Which of these steps are valid? Checking proposed lower bounds for the ³P° energy of S¹²⁺

In S¹²⁺, N = 4 electrons move around a fixed nucleus of charge Z = 16. In atomic units their nonrelativistic Hamiltonian is H = Σ h_i + Σ 1/r_ij, with h = −½∇² − Z/r and the second sum over the 6 pairs. We bound E, the lowest energy with total spin S = 1, orbital angular momentum L = 1 and odd parity, in the continuum and not just in a basis set. H conserves those and the z components of S and L, so we fix them all. States and levels of H always mean those of this sector. Working is shown rounded, but the final bounds have been verified in interval arithmetic from the exact integrals. Bounds on E are rounded outwards, and other bounds may be too. Some working uses unrounded values, so its last digits may not match, and a number printed as zero may only be small.

Shells and pairs
The levels of h are −Z²/2n², which is −128 for the K shell (1s) and −32 for the L shell (2s and 2p). Call everything orthogonal to them external, or X. There h ≥ −Z²/18 = −14.22. The lowest occupation of the shells is K²L², with a one-electron energy of −(5/4)Z² = −320. Its only ³P° term comes from the configuration 1s² 2s 2p. Call it Φ. Here are the hydrogenic pair states, with the mean number of pairs that Φ has in each.
pair | number | ⟨r₁₂⟩ | ⟨1/r₁₂⟩
1s² ¹S | 1 | 0.1367 | 10.00
1s2s ¹S | 1/2 | 0.3857 | 3.709
1s2s ³S | 3/2 | 0.3913 | 3.007
1s2p ¹P° | 1/2 | 0.3193 | 4.158
1s2p ³P° | 3/2 | 0.3363 | 3.612
2s2p ³P° | 1 | 0.5566 | 2.125

The upper bound
Summed over the pairs, the repulsion is 10.00 + (1/2)·3.709 + (3/2)·3.007 + (1/2)·4.158 + (3/2)·3.612 + 2.125 = 25.99, so the hydrogenic state has the energy −294.01. With Z − q in place of Z in its orbitals, it has −(5/4)(Z² − q²) + 1.624(Z − q). That is least at q = 0.650, and gives E ≤ −294.54. Hydrogenic orbitals with the separate charges 15.7 for 1s, 14.8 for 2s and 14 for 2p, made orthogonal in order of n, give E ≤ −294.90.

A valid lower bound to start from
Bazley's inequality says that 1/r₁₂ ≥ Π(Π r₁₂ Π)⁻¹Π for any projector Π on pair states. For each pair we may choose Π according to where the other electrons are, since that commutes with everything that acts on the pair. Take Π to project on the KK, KL or LL pair states, whichever makes the number of K electrons 2. The resulting Hamiltonian conserves the occupation of the shells. With two K electrons, each pair within the K and L shells keeps a repulsion of 1/⟨r₁₂⟩. All other pairs keep nothing.

Φ keeps a repulsion of 7.314 + (1/2)·2.593 + (3/2)·2.555 + (1/2)·3.132 + (3/2)·2.973 + 1.796 = 20.27, which gives an energy of −299.73. Each other occupation that occurs in the sector has a floor under its energy.
occupation | one-electron energy ≥ | lowest term | repulsion kept | floor
K²LX | −302.22 | 1s² 2s ²S | 12.44 | −289.78
K²X² | −284.44 | 1s² ¹S | 7.31 | −277.13
Of the remaining occupations that symmetry doesn't rule out, KL³ has the lowest floor, −224.00.
So −299.74 ≤ E ≤ −294.90. Here, as exercises, are some proposals for other steps that a proof might take. We set them knowing the answers, and any of them may be wrong on purpose. An operator inequality has to hold in every state, so one test function can refute it, but only an argument can confirm it.

Proposal 1
The same floors, taken over all terms, show that the ground-state energy of S¹³⁺ is at least −275.56. Sum that over the 4 ways of leaving one electron out, and divide by 3. That gives E ≥ −367.42.
Check: The sum has each h three times, and each pair's repulsion two times. After dividing, it is H less 1/3 of the repulsion, which is below H. So the step is valid. But the bound would be sharp only if every three electrons included two K electrons, as if the K shell held 8/3.

Proposal 2
Bound the repulsion from above by the kinetic energy, so as to control a term of the wrong sign. For triplet pairs such as 2s2p ³P°, use 1/r₁₂ ≤ 0.019(−½∇₁² − ½∇₂²) + 1.6.
Check: In that state the two sides are 2.12 and 2.82. The pair's kinetic energy is that of its centre of mass, which can be as small as we like, plus −∇² in the relative position. A triplet's relative motion has odd angular momentum, at least l = 1. So we need the lowest such level of the hydrogenic operator −0.019∇² − 1/r, which is −1/(16·0.019) = −3.29, to be at least −1.6. The step is false.

Proposal 3
Use Onsager's inequality, Σ 1/r_ij ≥ Σ (w∗σ)(r_i) − ½∫σ(w∗σ) − Nw(0)/2 for any charge σ, with w(r) = (1 − exp(−r/0.069))/r.
Check: This w is at most 1/r. The argument also needs the w-energy of the electrons minus σ to be nonnegative, so the Fourier transform of w must be nonnegative. Its transform is 4π/k² − 4π/(k² + 1/0.069²). So the step is valid. Its last term costs 4·14.5/2 = 29.0, where the whole repulsion of Φ is 26.0.

Proposal 4
Sharpen Bazley's inequality for the KL and LL pairs of Φ, by letting a pair that leaves its shells attract with strength κ = 5. Those pairs now lose Δ = 3.03 of their repulsion, and the parts of ψ/r₁₂ that leave their shells have a total squared norm of σ² = 26.0. The Schur complement cuts the loss to 1/(1/Δ + κ/σ²) = 1.92. Since −289.78 − κ is still high enough, E ≥ −298.62.
Check: The inequality for each pair is right. But a state pays κ once for every pair whose removal leaves the same shells as removing one of those pairs from K²L². The lowest floor after paying is that of K²LX, which has three such pairs, and falls to −289.78 − 3·5 = −304.78. So the step is unproved, and that floor is all that it gives.

Proposal 5
For the pair state ψ = 1s2p ³P°, use 1/r₁₂ ≥ w|ψ⟩⟨ψ| with w = 1/√(⟨r₁²⟩ + ⟨r₂²⟩), from the orbitals' mean square radii.
Check: Here w = 1/√(0.01172 + 0.1172) = 2.79. The sharpest test is the function f = r₁₂ψ, for which the left side is ⟨f|1/r₁₂|f⟩ = ⟨r₁₂⟩ = 0.336 and the right side is w⟨r₁₂⟩² = 0.315. So the step is valid, and follows from Bazley's inequality, which keeps 1/0.3363 = 2.97.

Proposal 6
Use the screened 2p orbitals of charge 14, with projector p, in place of the hydrogenic ones. For l = 1, bound the one-electron operator by h ≥ −31.50p − 23(1 − p).
Check: In the screened orbital itself ⟨h⟩ = −31.50, so no harm shows there. But h couples it to other orbitals. Its squared overlap with the true 2p is [4·14·16/30²]⁵ = 0.9780. In the true orbital the left side is −32.00, and the right side is −31.50·0.9780 − 23·0.0220 = −31.31. So the step is false. To find a valid coefficient, note that h + 23 has one negative level with l = 1, and that the next level of h is −14.222. So the mean of its inverse in the screened orbital is at most G = −0.9780/9.000 + 0.0220/8.778 = −0.1062. Since that is negative, h + 23 ≥ p/G. Any coefficient of p up to −23 + 1/G = −32.43 is therefore valid.